Josephson array at offset charge 1/3 on the plane of coupled ladders: moment bootstrap

On the infinite plane of coupled ladders (a square lattice whose horizontal bonds are, column by column, rungs and links), each site has a phase θ and an integer charge n = −i∂/∂θ. A site has 2 leg bonds, 1 rung bond and 1 link bond. With ν = n − 1/3 and θ_ij = θ_i − θ_j,
H = ½ Σ ν_i² − 0.05 Σ_leg cos θ_ij − 0.025 Σ_rung cos θ_ij − 0.025 Σ_link cos θ_ij.
Bound the ground-state energy per site, e.

Bounds and proved ranges are rounded outwards (lower ends down, upper ends up). Gaps come from the rounded bounds.

A first lower bound is an uncertainty relation. Let C + iS = 0.05 Σ_leg exp i(θ − θ_j) + 0.025 exp i(θ − θ_rung) + 0.025 exp i(θ − θ_link) around a site, so that C² + S² ≤ 0.0225. For A = ν − i(0.9)S, A†A ≥ 0 reads ν² ≥ 0.9C − 0.81S². A site's energy is at least ½ν² − ½C ≥ 0.405C² − 0.05C − 0.0091125, so e ≥ −0.011. Using instead ν² ≥ 1/9 and C ≤ 0.15 gives −7/360.

Trial states give the upper bounds 1/18 from mean-field theory, which has n = 0; 0.054619 from a product of clusters of 4 sites. A pair gas starts from n = 0 everywhere, with energy 0.0555556. Exciting a bond to the normalized first-order correction to its two sites costs Δ = 1, with matrix element τ = 0.035355, 0.017678 and 0.017678 on leg, rung and link bonds. Let ψ be the square root of a distribution that excites disjoint bonds with weight y² each, y = 0.035, 0.018 and 0.018. As ψ ≥ 0 and no off-diagonal element of H is positive, other hops can be dropped, and a bond that is excited with probability w adds at most w(Δ − 2τ/y). The monomer–dimer recursion gives w ≥ 0.0012189, 0.00032210 and 0.00032210. With 1, 1/2 and 1/2 bonds per site that adds at most −0.0015542, so e ≤ 0.054002.

The bootstrap works with the moments of a large periodic lattice's ground state, which stays a ground state when averaged over the space group, complex conjugation and the global phase. Let 1 be a neighbour of site 0 across a leg bond, 2 be a neighbour across a rung bond and 3 be a neighbour across a link bond, with a prime for another such neighbour, and average over the choices. Products are Weyl-ordered. Then
e = ½⟨ν²⟩ − 0.05⟨cos(θ₀ − θ₁)⟩ − 0.0125⟨cos(θ₀ − θ₂)⟩ − 0.0125⟨cos(θ₀ − θ₃)⟩.
Minimizing this under constraints that the ground state obeys gives a lower bound. For any operators O, the matrix ⟨O†O′⟩ is positive (positivity), and ⟨[H, O]⟩ = 0 (stationarity). As no O can lower the energy, the matrix G(O, O′) = ½⟨O†[H, O′] + O′†[H, O]⟩ is positive too (stability). For example,
⟨[H, ν₀ exp i(θ₀ − θ₁)]⟩ = −0.025 − 0.025⟨cos(θ₁ − θ₁′)⟩ − 0.0125⟨cos(θ₁ − θ₂)⟩ − 0.0125⟨cos(θ₁ − θ₃)⟩ − ⟨ν₀ν₁ cos(θ₀ − θ₁)⟩ + ⟨ν₀² cos(θ₀ − θ₁)⟩ + 0.025⟨cos(2θ₀ − 2θ₁)⟩ + 0.025⟨cos(2θ₀ − θ₁ − θ₁′)⟩ + 0.0125⟨cos(2θ₀ − θ₁ − θ₂)⟩ + 0.0125⟨cos(2θ₀ − θ₁ − θ₃)⟩ = 0
⟨[H, ν₀ exp i(θ₀ − θ₂)]⟩ = −0.0125 − 0.05⟨cos(θ₁ − θ₂)⟩ − 0.0125⟨cos(θ₂ − θ₃)⟩ − ⟨ν₀ν₂ cos(θ₀ − θ₂)⟩ + ⟨ν₀² cos(θ₀ − θ₂)⟩ + 0.0125⟨cos(2θ₀ − 2θ₂)⟩ + 0.05⟨cos(2θ₀ − θ₁ − θ₂)⟩ + 0.0125⟨cos(2θ₀ − θ₂ − θ₃)⟩ = 0
G(exp(iθ), exp(iθ)) = 1/2 + ⟨ν⟩
G(exp(−iθ), exp(−iθ)) = 1/2 − ⟨ν⟩
G(exp i(θ₀ − θ₁), exp i(θ₀ − θ₁)) = 1

The first rung is positivity for the operators 1, ν₀, and ν_j and exp ±iθ_0j for the 4 neighbours j of site 0. Later rungs add stationarity and stability, which grow with the moments in use, and these groups of operators (not counting any that the first rung has):
phases (25 operators): exp iθ within three steps
far (32 operators): ν and exp iθ_ij on bonds with an end within one step
two-step (28 operators): exp iθ_ik for two-step paths ijk that contain site 0
doubles (44 operators): exp 2iθ_ij on bonds at site 0, and exp ±i(θ_ji + θ_jk) for paths ijk that contain site 0
kicks (52 operators): exp iθ_i times 1, ν_i, ν_j or exp iθ_ij, and adjoints, on the same bonds
currents (16 operators): ν_i exp ±iθ_ij there
integers: ⟨O†N(N − 1)O′⟩ is positive for phase factors O, as N = n₀ or n₀ + n_j is a whole number
Each dual certificate is checked in interval arithmetic. Its residual is controlled by a priori bounds from ⟨ν²⟩ ≤ 0.27, which holds because e is at most the energy of n = 0.

Each row keeps the earlier constraints. Where there was a choice, the first column shows the gap that each candidate would leave, and the best was taken. Gaps to 0.054002 are relative to the best trial state's gain over the state n = 0, which is 1/18 − 0.054002 ≈ 0.001554.
gap if added | added | moments | largest matrix | e ≥ | gap | seconds (other candidates excluded)
– | first rung | 33 | 14 | −0.006866 | 3917% | 0.02
phases 3917%, far 3872%, two-step 3711%, doubles 3712%, kicks 3596%, currents 3597%, integers 471%, stationarity 3917%, stability 3917% | integers | 179 | 14 | 0.046681 | 471% | 0.06
phases 407%, far 436%, two-step 160%, doubles 389%, kicks 27%, currents 25%, stationarity 423%, stability 471% | currents | 194 | 30 | 0.053618 | 25% | 0.08
phases 24%, far 22%, two-step 13%, doubles 16%, kicks 23%, stationarity 23%, stability 25% | two-step | 692 | 58 | 0.053803 | 13% | 0.6
phases 13%, far 12%, doubles 6.5%, kicks 13%, stationarity 11%, stability 13% | doubles | 1167 | 102 | 0.053901 | 6.5% | 2
phases 6.5%, far 6.0%, kicks 6.5%, stationarity 4.6%, stability 6.5% | stationarity | 1167 | 102 | 0.053930 | 4.6% | 2
phases 4.6%, far 4.5%, kicks 4.6%, stability 4.6% | far | 1625 | 134 | 0.053932 | 4.5% | 5
phases 4.5%, kicks 4.5%, stability 4.5% | phases | 1644 | 134 | 0.053932 | 4.5% | 5
kicks 4.5%, stability 4.5% | kicks | 1698 | 134 | 0.053932 | 4.5% | 6
– | stability | 1969 | 134 | 0.053932 | 4.5% | 9
The last rung has 144 stationarity equations. Its gap is 3578% without integers, 19% without currents, 12% without two-step, 9.5% without doubles, 6.0% without stationarity, 4.6% without far and still 4.5% without any one of phases, kicks or stability.

Some optimal moments of the first and last rungs follow. They are uncertified, and quantities at an optimum use their unrounded values. Extremizing a moment on the last rung, with the energy held below the best trial state's, proves a range for it. A dash marks a first-rung moment that isn't in e, or a range that wasn't calculated.
moment | first rung | last rung | proved range
⟨ν⟩ | – | −0.3331 | −0.3335 to −0.3312
⟨ν²⟩ | 0.0129 | 0.1147 | 0.1141 to 0.1155
⟨cos(θ₀ − θ₁)⟩ | 0.1808 | 0.0539 | 0.0487 to 0.0575
⟨cos(θ₀ − θ₂)⟩ | 0.171 | 0.030 | –
⟨cos(θ₀ − θ₃)⟩ | 0.171 | 0.030 | –
⟨ν₀ν₁⟩ | – | 0.110 | –
⟨cos(2θ₀ − 2θ₁)⟩ | – | −0.0001 | –
The bounds leave open whether the mean charge ⟨n⟩ = ⟨ν⟩ + 1/3 is exactly 0. In all, 0.053932 ≤ e ≤ 0.054002. Fitted to the last rung's moments, the operator A ≈ ν₀ + 0.33 − 0.052i Σ_leg sin θ_0j − 0.027i Σ_rung sin θ_0j − 0.027i Σ_link sin θ_0j + 0.0012i Σ_leg sin 2θ_0j + 0.0005i Σ_rung sin 2θ_0j + 0.0005i Σ_link sin 2θ_0j has ⟨A†A⟩ = 0.00020 before rounding, against 0.11 for its first term alone, so its square is a nearly tight constraint.

With integers, currents, two-step, doubles and stationarity added, at other Josephson couplings:
factor | e ≥ | trial state's e | ⟨ν⟩
1/4 | 0.0554576 | 0.0554580 | −0.33334 to −0.33333
1/2 | 0.0551614 | 0.0551656 | −0.33335 to −0.33327
2 | 0.0462 | 0.0495 | −0.34 to −0.11
4 | −0.011 | 0.013 | −0.32 to 0.18